Effective mass along ∇y from the ground state's density, in a base-centred orthorhombic lattice with space group Cccm

In the infinite continuum, H = −∇² + (∇²√ρ)/√ρ has ground state √ρ, where

ρ = 1 − 0.8 C₁ − 0.6 C₂
C₁ = cos x cos y
C₂ = sin x sin y cos z

The coordinates are the phases of the reciprocal basis vectors, in which ∇² = ∂x² + 1.5∂y² + 0.5∂z². For small k along ∇y the lowest band is φ|k|². Bound φ = m/m*, which is also a mean-field condensate's superfluid fraction at this density.

Bounds are rounded outwards (lower ones down, upper ones up). Percentages come from the printed numbers.

For periodic u, the state √ρ exp(iκ(y + u)) has energy κ²J, where J = ⟨ρ|∇(y + u)|²⟩ is a mean over the cell. The best u is exact to order κ², so φ = min J/1.5. Subdividing the cell proves 0.19 ≤ ρ ≤ 1.81, so φ ≥ 0.19. By Cauchy–Schwarz, any conserved current also gives a lower bound. A uniform one gives φ ≥ 1/⟨1/ρ⟩ ≥ 0.74, and straight streamlines (Leggett) the mean of each line's harmonic mean, φ ≥ 0.75. At fixed y, ρ averages to 1, so no u(y) improves on φ ≤ 1.

Any u has a residual r = ∇·ρ∇(y + u), and correcting it would lower J by exactly ⟨r (−∇·ρ∇)⁻¹ r⟩. Replacing ρ there by its extremes puts the minimum between J − R/0.19 and J − R/1.81, where R = ⟨r (−∇²)⁻¹ r⟩. These eight waves are needed, with −∇²f = tf:

wave | t | mean square
f₁ = cos x sin y | 2.5 | 1/4
f₂ = sin x cos y cos z | 3 | 1/8
f₃ = sin 2x cos z | 4.5 | 1/4
f₄ = sin 2y | 6 | 1/2
f₅ = sin 2y cos 2z | 8 | 1/4
f₆ = cos 2x sin 2y | 10 | 1/4
f₇ = sin 2x cos 2y cos z | 10.5 | 1/8
f₈ = cos 2x sin 2y cos 2z | 12 | 1/8

∇y·∇C₁ = −1.5 f₁ and ∇y·∇C₂ = 1.5 f₂. So u = 0 has r = 1.2 f₁ − 0.9 f₂ and R = 1.2²×(1/4)/2.5 + 0.9²×(1/8)/3 ≈ 0.1778, giving 0.37 ≤ φ ≤ 0.94, which gains nothing from below. Next vary u in f₁ and f₂.

−∇·(C₁∇f₁) = (3/4) f₄ + (5/4) f₆
−∇·(C₂∇f₁) = (1/2) f₃ − (5/4) f₇
−∇·(C₁∇f₂) = (5/8) f₃ + (11/8) f₇
−∇·(C₂∇f₂) = (3/8) f₄ + (1/2) f₅ − (5/8) f₆ − (3/4) f₈

With coefficients c₁ and c₂, J = 1.5 − 0.6 c₁ + 0.225 c₂ + 0.625 c₁² + 0.375 c₂². Near its minimum, u = 0.48 f₁ − 0.3 f₂ has J ≈ 1.3223 and
r = −0.006 f₃ + 0.2205 f₄ − 0.09 f₅ + 0.5925 f₆ − 0.69 f₇ + 0.135 f₈.
Then R ≈ 0.0189 (its largest parts being 46% from f₆, 30% from f₇ and 21% from f₄), so 0.815 ≤ φ ≤ 0.875. The best u has the symmetry of ∇y·∇ρ, and all such waves up to a cutoff give:

symmetrized waves in u | J/1.5 ≤ | φ ≥ | φ ≤ | width/(1 − φ) | time
2 with t ≤ 3 | 0.882 | 0.815 | 0.875 | 44% | 1 ms
5 with t ≤ 6 | 0.879 | 0.823 | 0.873 | 37% | 5 ms
12 with t ≤ 10.5 | 0.868 | 0.855 | 0.867 | 8.8% | 0.9 ms
27 with t ≤ 19 | 0.8664 | 0.8588 | 0.8656 | 5.0% | 1 ms
61 with t ≤ 32.5 | 0.8646 | 0.8633 | 0.8645 | 0.88% | 41 ms
136 with t ≤ 56.5 | 0.86431 | 0.86408 | 0.86429 | 0.15% | 7 ms
301 with t ≤ 96.5 | 0.864243 | 0.864228 | 0.864242 | 0.010% | 67 ms
636 with t ≤ 160 | 0.86423850 | 0.86423742 | 0.86423839 | 0.00071% | 0.2 s

So 1.1570881 ≤ m*/m ≤ 1.1570895. Second order in ρ − 1 gives 1 − 0.1778/1.5, which is provably too high, by about 13% of 1 − φ. Along ∇x, φ lies in [0.910, 0.911], so that direction is lighter. Along ∇z, φ lies in [0.991, 0.992], so that direction is lighter.

Changing the modulation gives:

ρ | second order | certified φ
1 − 0.4 C₁ − 0.3 C₂ | 0.970 | [0.969, 0.970]
1 − 0.6 C₂ | 0.978 | [0.976, 0.977]
1 − 0.8 C₁ | 0.904 | [0.892, 0.893]